Certifying the spin gap of isobenzofuran in the Hubbard model

The molecule is C₈H₆O, with the SMILES c1ccc2cocc2c1. Its nine heavy atoms, numbered in that order, have one π orbital each, and the 10 bonds are 1–2–…–9, 1–9 and 4–8. The Hamiltonian is H = −t Σ hᵢⱼ + Σ εᵢnᵢ + U Σ nᵢ↑nᵢ↓, where hᵢⱼ = Σσ (c†ᵢσ cⱼσ + h.c.) hops along a bond. Here t = 1 and U = 1.5, so energies are in units of t. The site energy εᵢ is −2.75 on oxygen 6, and 0 elsewhere.

For 10 π electrons in this finite lattice model, E(S) is the lowest energy with total spin S. Which spin lies lowest, and by how much?

Bounds are rounded outwards (lower ones down, upper ones up). Gaps and percentages come from the rounded numbers.

The Hückel levels are −3.428, −2.074, −1.194, −1.180, −0.295, 0.608, 1.295, 1.323 and 2.194, so 10 free electrons close a shell below a gap of 0.903. Atom by atom, the frontier orbitals are (0.26, −0.26, −0.34, 0.16, 0.54, 0, −0.54, −0.16, 0.34) at −0.295 and (0.27, 0.27, −0.44, −0.01, 0.45, −0.27, 0.45, −0.01, −0.44) at 0.608. The table has the first four of the five possible spins.

S | multiplets | free electrons | E(S) ≤ (Lanczos vector)
0 | 5,292 | −16.34 | −12.323
1 | 7,560 | −15.44 | −11.598
2 | 2,700 | −12.96 | −9.749
3 | 315 | −10.45 | −7.807

The trial states suggest Δ = E(1) − E(0) ≈ 0.725, but a positive lower bound on Δ needs a lower bound on E(1) above −12.323. We minimize ⟨H⟩ over moments for which ⟨A†B⟩ is a positive semidefinite matrix, and verify the dual solution in interval arithmetic. The sector enters as ⟨A†Z⟩ = 0 for Z = Σnᵢ − 10 and the total Sᶻ − S and S⁺, which annihilate a multiplet's top state. Moments are averaged over the symmetry (1↔2, 3↔9, 4↔8, 5↔7). Rung 0 draws A and B from 1, cᵢσ, nᵢ, nᵢ↑nᵢ↓, cᵢ↑cᵢ↓ and the spins Sᵢ, and each later rung adds a family, all together with adjoints, spin-rotated images and i ↔ j.

rung | added | moments | seconds | E(0) ≥ | E(1) ≥ | Δ ≥ | Δ ≤
0 | – | 146 and 263 | 0.3 | −14.840 | −13.925 | −1.602 | 3.242
1 | nᵢ↓cᵢ↑ on the 9 atoms | 202 and 375 | 0.4 | −12.536 | −11.839 | 0.484 | 0.938
2 | Sᶻᵢcⱼ↑ + S⁻ᵢcⱼ↓ on the 10 bonds | 430 and 850 | 1.8 | −12.416 | −11.710 | 0.613 | 0.818
3 | Sᶻᵢcₖ↑ + S⁻ᵢcₖ↓ on the 13 pairs i, k two bonds apart | 925 and 1970 | 12 | −12.371 | −11.682 | 0.641 | 0.773
4 | c†ⱼ↓cᵢ↑cᵢ↓ on the 10 bonds | 1427 and 3024 | 26 | −12.368 | −11.669 | 0.654 | 0.770
5 | nᵢcⱼ↑ on the 10 bonds | 2068 and 4320 | 67 | −12.347 | −11.639 | 0.684 | 0.749

Rung 1 is the first to prove Δ > 0, and the last bracket is 9.0% as wide as the expected gap. For the other spins, rung 0 without the condition on S⁺ gives E(S) ≥ −11.458 for all S ≥ 2. So the ground state is a singlet, and these bounds put every other spin at least 0.684 higher. The differences of each rung's two lower bounds, 0.697, 0.706, 0.689, 0.699 and 0.708 from rung 1 on, are only estimates. At rung 3, a rotation-invariant mixture with only ⟨S²⟩ ≥ 2 has 925 moments and gives E(1) ≥ −12.365, a loss of 0.683. Keeping Sᶻ = 1 but dropping the condition on S⁺ gives −11.683, a loss of 0.001.

Some uncertified moments at rung 5, beside the symmetry-averaged trial states', are:

moment | S = 0, optimum | S = 0, trial | S = 1, optimum | S = 1, trial
⟨Sᶻ₁⟩ | 0.000 | 0.000 | 0.061 | 0.056
⟨Sᶻ₃⟩ | 0.000 | 0.000 | 0.157 | 0.160
⟨Sᶻ₄⟩ | 0.000 | 0.000 | −0.012 | −0.018
⟨Sᶻ₅⟩ | 0.000 | 0.000 | 0.272 | 0.280
⟨Sᶻ₆⟩ | 0.000 | 0.000 | 0.044 | 0.044
⟨h₁₂⟩ | 1.101 | 1.094 | 1.371 | 1.397
⟨h₁₉⟩ | 1.450 | 1.463 | 1.061 | 1.055
⟨h₃₄⟩ | 0.997 | 0.986 | 1.127 | 1.139
⟨h₄₅⟩ | 1.296 | 1.306 | 1.082 | 1.088
⟨h₄₈⟩ | 0.911 | 0.915 | 0.963 | 0.959
⟨h₅₆⟩ | 0.871 | 0.873 | 0.620 | 0.610
electrons per orbital at −0.295 | 1.910 | 1.931 | 1.041 | 1.013
electrons per orbital at 0.608 | 0.085 | 0.067 | 0.954 | 0.981
electrons per orbital at 1.295 | 0.035 | 0.030 | 0.055 | 0.040
electrons per orbital at 1.323 | 0.038 | 0.038 | 0.058 | 0.045